Quantum bond vibrations in a C₂₀H₁₄ skeleton with one five-membered ring, one six-membered ring, one seven-membered ring and one eight-membered ring

In a Su–Schrieffer–Heeger model without Coulomb terms, 20 π electrons in all, each of spin ½, move on 20 carbon atoms, bonded along 1–2–3–4–5–6–7–8–9–10–11–7, 1–8, 5–15–16–17–18–19–20–14–15, 6–12–13–14. The one-electron matrix h has −t on each of the 23 bonds, and each t is the coordinate of its own untruncated oscillator, with the potential (t − 1)²/κ and the quantum ω. In units of an unstrained bond's hopping, κ = 0.5 and ω = 0.1. Enclose the ground energy E, counted from the free oscillators' zero-point energy.

Bounds are rounded outwards (lower ones down, upper ones up), and both terms of a bond's energy are rounded so as to lower it. The tables' gaps come from the printed numbers.

At t = 1, det(x + h) = x²⁰ − 23x¹⁸ + 221x¹⁶ − 2x¹⁵ − 1159x¹⁴ + 30x¹³ + 3631x¹² − 172x¹¹ − 6974x¹⁰ + 478x⁹ + 8084x⁸ − 660x⁷ − 5332x⁶ + 396x⁵ + 1774x⁴ − 52x³ − 239x² − 8x + 4. The occupied Hückel levels are −2.479, −2.192, −1.776, −1.686, −1.458, −1.257, −1.099, −0.835, −0.594, −0.118, which before rounding give −26.989. A Lewis structure that doubles 1–8, 2–3, 4–5, 6–12, 7–11, 9–10, 13–14, 15–16, 17–18, 19–20, at t = 1.5, gives E ≤ −10·2.5 = −25.

At any geometry the electrons' energy is at least −tr|X|, with X = h − μ, and tr|X| ≤ tr(A + XA⁻¹X)/2 for every matrix A > 0. That is quadratic in the t's, so H lies above a set of softened harmonic oscillators. For μ = 0 and a diagonal A, each atom adds −A/2. A bond gains −ct², with c the mean of 1/A on its two atoms, and its ground energy is −c/(1 − κc) + (ω/2)(√(1 − κc) − 1).
A = 2, as in McClelland's bound, gives E ≥ −20·1 − 23(0.6667 + 0.0067) = −35.4882. Better, take A = 1.9 on the 14 atoms with two bonds and 2.3 on the six atoms with three bonds:
ten bonds of type 2–2: c = 10/19, 1 − κc = 14/19, energy −0.7143 − 0.0071
eight bonds of type 2–3: c = 210/437, 1 − κc = 332/437, energy −0.6326 − 0.0065
five bonds of type 3–3: c = 10/23, 1 − κc = 18/23, energy −0.5556 − 0.0058
So E ≥ −(14·1.9 + 6·2.3)/2 − 10·0.7214 − 8·0.6391 − 5·0.5614 = −35.3338.

From above, relaxing the bonds to t = 1 + κp, with p the bond order, moves the levels to −3.16, −2.82, −2.32, −2.21, −1.91, −1.60, −1.45, −1.09, −0.77, −0.26, at an elastic cost of 4.116. From the unrounded levels, that determinant gives E ≤ −31.078, and mixing in states with one phonon and one electron–hole pair gives E ≤ −31.140 (40 ms). The unrounded levels' HOMO–LUMO gap goes from 0.288 to 0.513. The tables give upper minus lower bound relative to the upper bound's gain over Hückel, here 4.151. The choice A = |X|, with μ at the Fermi level, makes the inequality exact at one geometry. At the relaxed one its diagonal is 1.64, 1.68, 1.69, 1.64, 1.95, 1.95, 1.93, 1.96, 1.66, 1.71, 1.66, 1.71, 1.68, 2.01, 1.98, 1.62, 1.72, 1.65, 1.73, 1.62. The first two rows are worked above, and each later bound is a separate certificate with a full matrix A.
A | E ≥ | gap
a number | −35.4882 | 105%
by number of bonds | −35.3338 | 101%
|X| with every t ≈ 1.29 | no bound: the oscillators are unstable | undefined
|X| at the relaxed geometry | −31.411 | 6.5%
optimized (30 ms) | −31.391 | 6.0%

At the relaxed geometry the comparison potential touches the true one and is convex, so for classical nuclei that geometry is the global minimum (to 10⁻⁶ in energy). The optimized A leaves frequencies of 0.55 to 0.88 times ω. Against the determinant it loses 0.313, 5.1% of that in the potential's minimum and 94.9% in zero-point energy, while the phonon admixture gains 0.062. Uncertified:
bonds | Hückel p | relaxed t | mean t in the lower bound
1–2, 3–4 | 0.77 | 1.41 | 1.39
1–8, 4–5 | 0.45 | 1.20 | 1.22
2–3 | 0.50 | 1.21 | 1.23
5–6 | 0.57 | 1.30 | 1.28
5–15 | 0.53 | 1.27 | 1.26
6–7 | 0.38 | 1.18 | 1.19
6–12 | 0.59 | 1.29 | 1.29
7–8 | 0.53 | 1.27 | 1.25
7–11 | 0.62 | 1.31 | 1.31
8–9 | 0.59 | 1.31 | 1.30
9–10 | 0.66 | 1.32 | 1.32
10–11 | 0.63 | 1.32 | 1.32
12–13 | 0.69 | 1.36 | 1.35
13–14, 15–16 | 0.57 | 1.28 | 1.28
14–15 | 0.46 | 1.23 | 1.24
14–20 | 0.56 | 1.28 | 1.27
16–17 | 0.66 | 1.34 | 1.33
17–18 | 0.63 | 1.31 | 1.31
18–19 | 0.63 | 1.32 | 1.31
19–20 | 0.67 | 1.33 | 1.34

one change | range of relaxed t | E ≥, relaxed A | E ≥, optimized A | E ≤ | gap
ω = 0.03 | as above | −31.178 | −31.176 | −31.098 | 1.9%
ω = 0.3 | as above | −32.075 | −31.943 | −31.245 | 16%
ω = 0.5 | as above | −32.739 | −32.443 | −31.330 | 26%
ω = 1 | as above | −34.398 | −33.572 | −31.498 | 46%
κ = 0.1 | 1.04 to 1.08 | −27.882 | −27.880 | −27.818 | 7.5%
κ = 0.2 | 1.07 to 1.16 | −28.769 | −28.763 | −28.648 | 6.9%
κ = 0.3 | 1.11 to 1.24 | −29.652 | −29.642 | −29.478 | 6.6%
κ = 1.2 | 1.39 to 2.07 | unstable | −37.504 | −36.999 | 5.0%
κ = 1.5 | 1.44 to 2.36 | unstable | −40.157 | −39.531 | 5.0%